TM gap above band 7 of a hexagonal photonic crystal of round rods, with plane group p31m

Light in the plane of an infinite crystal obeys −∇²E = (2πν)² εE, for the field perpendicular to the plane, where ν is 1 over the vacuum wavelength. The cell is spanned by two unit vectors 120° apart. With centres in fractional coordinates, ε = 4 in discs of radius 0.05 centred at (0.2, 0.45), (1/4, 0.8), (0.45, 0.2), (0.55, 3/4), (3/4, 0.55) and (0.8, 1/4); and ε = 1 elsewhere. Bound max ν₇(k) and min ν₈(k) over the Brillouin zone.

Bounds, including that on |k|, are rounded outwards (lower ones down, upper ones up). So are the percentages that bound gap/midgap, which come from the printed bounds on ν.

Wave vectors are listed in the reciprocal basis, so exp(2πi G·r) is periodic for integers G = (h, j), and |G|² = (4/3)[h² + hj + j²]. The discs fill f = 6×π×0.05²/(√3/2) ≈ 0.05441 of the cell. So ε has mean 1.163 and Fourier coefficients 3 × f F S, where F = 2J₁(x)/x at x = 2π|G| × radius, and S is the mean of exp(−2πi G·r) over the centres. These are the first few, with each entry calculated from unrounded values:

G | G² | x | F | S | coefficient
(1, 0) | 4/3 | 0.36 | 0.984 | −0.214 | −0.034
(1, 1) | 4 | 0.63 | 0.951 | 0.018 − 0.150i | 0.003 − 0.023i
(2, 0) | 16/3 | 0.73 | 0.936 | −0.333 | −0.051
(2, 1) | 28/3 | 0.96 | 0.889 | 0.536 + 0.097i | 0.078 + 0.014i
(3, 0) | 12 | 1.09 | 0.859 | −0.466 | −0.065
(2, 2) | 16 | 1.26 | 0.815 | −0.103 − 0.317i | −0.014 − 0.042i
(3, 1) | 52/3 | 1.31 | 0.801 | −0.340 + 0.247i | −0.044 + 0.032i

Write [g] for a function's matrix in the kept plane waves. Ritz's method, with [ε], gives upper bounds. By Cauchy–Schwarz, multiplication by a positive g is at least the operator that is [1/g]⁻¹ on those waves and 0 on the rest. Apply that to g = c − ε, with a constant c > 4. The omitted waves then decouple and see ε = c. So replacing [ε] by c − [1/g]⁻¹ gives lower bounds, so long as each omitted wave has |k + G|² ≥ cν².

Symmetry and time reversal leave 1/12 of the zone, a triangle with corners Γ = (0, 0), M = (1/2, 0) and K = (1/3, 1/3). There |k| ≤ 0.6667, so c = (least omitted |G| − 0.6667)²/1.8², rounded down, serves up to ν = 1.8. Where a coarse search puts the edges:

waves | next G² | c | ν₇ at K | ν₈ at M | time
13 | 16/3 | 0.832 | ≤ 1.526, no lower bound | ≤ 1.511, no lower bound | 5 ms
43 | 52/3 | 3.77 | ≤ 1.426, no lower bound | ≤ 1.510, no lower bound | 7 ms
121 | 48 | 12.1 | [1.369, 1.400] | [1.5034, 1.5079] | 66 ms
349 | 388/3 | 35.3 | [1.3897, 1.3935] | [1.50658, 1.50715] | 1.0 s

With 349 waves, the symmetry points and corners have:

k | vacuum ν² | ν₇ | ν₈
Γ | 0, 4/3 (×6), 4 (×6) | [1.125, 1.127] | [1.680, 1.684]
M | 1/3 (×2), 1 (×2), 7/3 (×4) | [1.366, 1.369] | [1.506, 1.508]
K | 4/9 (×3), 16/9 (×3), 28/9 (×6) | [1.389, 1.394] | [1.606, 1.609]

The quadratic form is convex in k. So on a triangle, the top Ritz value in the centre's seven lowest states is greatest at a corner, and bounds ν₇ from above. Five triangles give ν₇ ≤ 1.4342, as the worst cell keeps the better bound that the same test gave on a larger cell, from which it was cut:

corners | its ν there | bound kept from a larger cell
Γ, (1/4, 0), (1/6, 1/6) | 1.1309, 1.3096, 1.3355 | –
(1/6, 1/6), (1/3, 1/12), K | 1.3956, 1.3808, 1.4425 | 1.4342 on (1/6, 1/6), M, K
(1/4, 0), (1/3, 1/12), (1/6, 1/6) | 1.3111, 1.3920, 1.3264 | –
(1/4, 0), M, (1/3, 1/12) | 1.3550, 1.4119, 1.3746 | –
(1/3, 1/12), M, K | 1.3989, 1.3947, 1.4289 | –

For ν₈, take the lower-bound form, replace it by its tangent in k at the centre, and add a large penalty, of rank seven, on its own seven lowest states there. The least eigenvalue is then at most ν₈², and concave in k, so it's least at a corner. Five triangles give ν₈ ≥ 1.4748:

corners | its ν there
Γ, (1/4, 0), (1/6, 1/6) | 1.6681, 1.5837, 1.5356
(1/6, 1/6), (1/3, 1/12), K | 1.4832, 1.5117, 1.5607
(1/4, 0), (1/3, 1/12), (1/6, 1/6) | 1.5827, 1.5122, 1.5467
(1/4, 0), M, (1/3, 1/12) | 1.5499, 1.4748, 1.5245
(1/3, 1/12), M, K | 1.4971, 1.4753, 1.5843

Now bisect the worst cell repeatedly, each half keeping its parent's bound if that is better.

triangles | max ν₇ ≤ | min ν₈ ≥ | gap/midgap ≥ | time
1 + 1 | 1.4895 | 1.4224 | not proved | 0.4 s
5 + 5 | 1.4342 | 1.4748 | 2.7% | 2.1 s
20 + 20 | 1.3942 | 1.5052 | 7.6% | 8.1 s
80 + 80 | 1.3935 | 1.5065 | 7.7% | 35 s

So 1.3935 < ν < 1.5065 has no TM mode. Conversely ν₇ ≥ 1.3897 at K and ν₈ ≤ 1.50715 at M, which encloses both edges and limits the ratio to 8.2%. Before rounding, the cutoff's uncertainty in those two levels makes up nearly all of the enclosures' combined width. Those two Ritz states hold 57% and 4.1% of their electric energy where ε = 4.

TE modes fill this gap: band 7 runs from below 1.134 at Γ to above 1.643 at K.

With 151 waves and other sizes:

radius | max ν₇ | min ν₈
0.035 | [1.509, 1.555] | [1.518, 1.521]
0.045 | [1.410, 1.449] | [1.508, 1.514]
0.055 | [1.320, 1.351] | [1.493, 1.501]
0.065 | [1.288, 1.301] | [1.470, 1.481]

Raising ε anywhere lowers every frequency, so 1.449 < ν < 1.493 stays free of TM modes even if each radius errs independently by up to 0.005.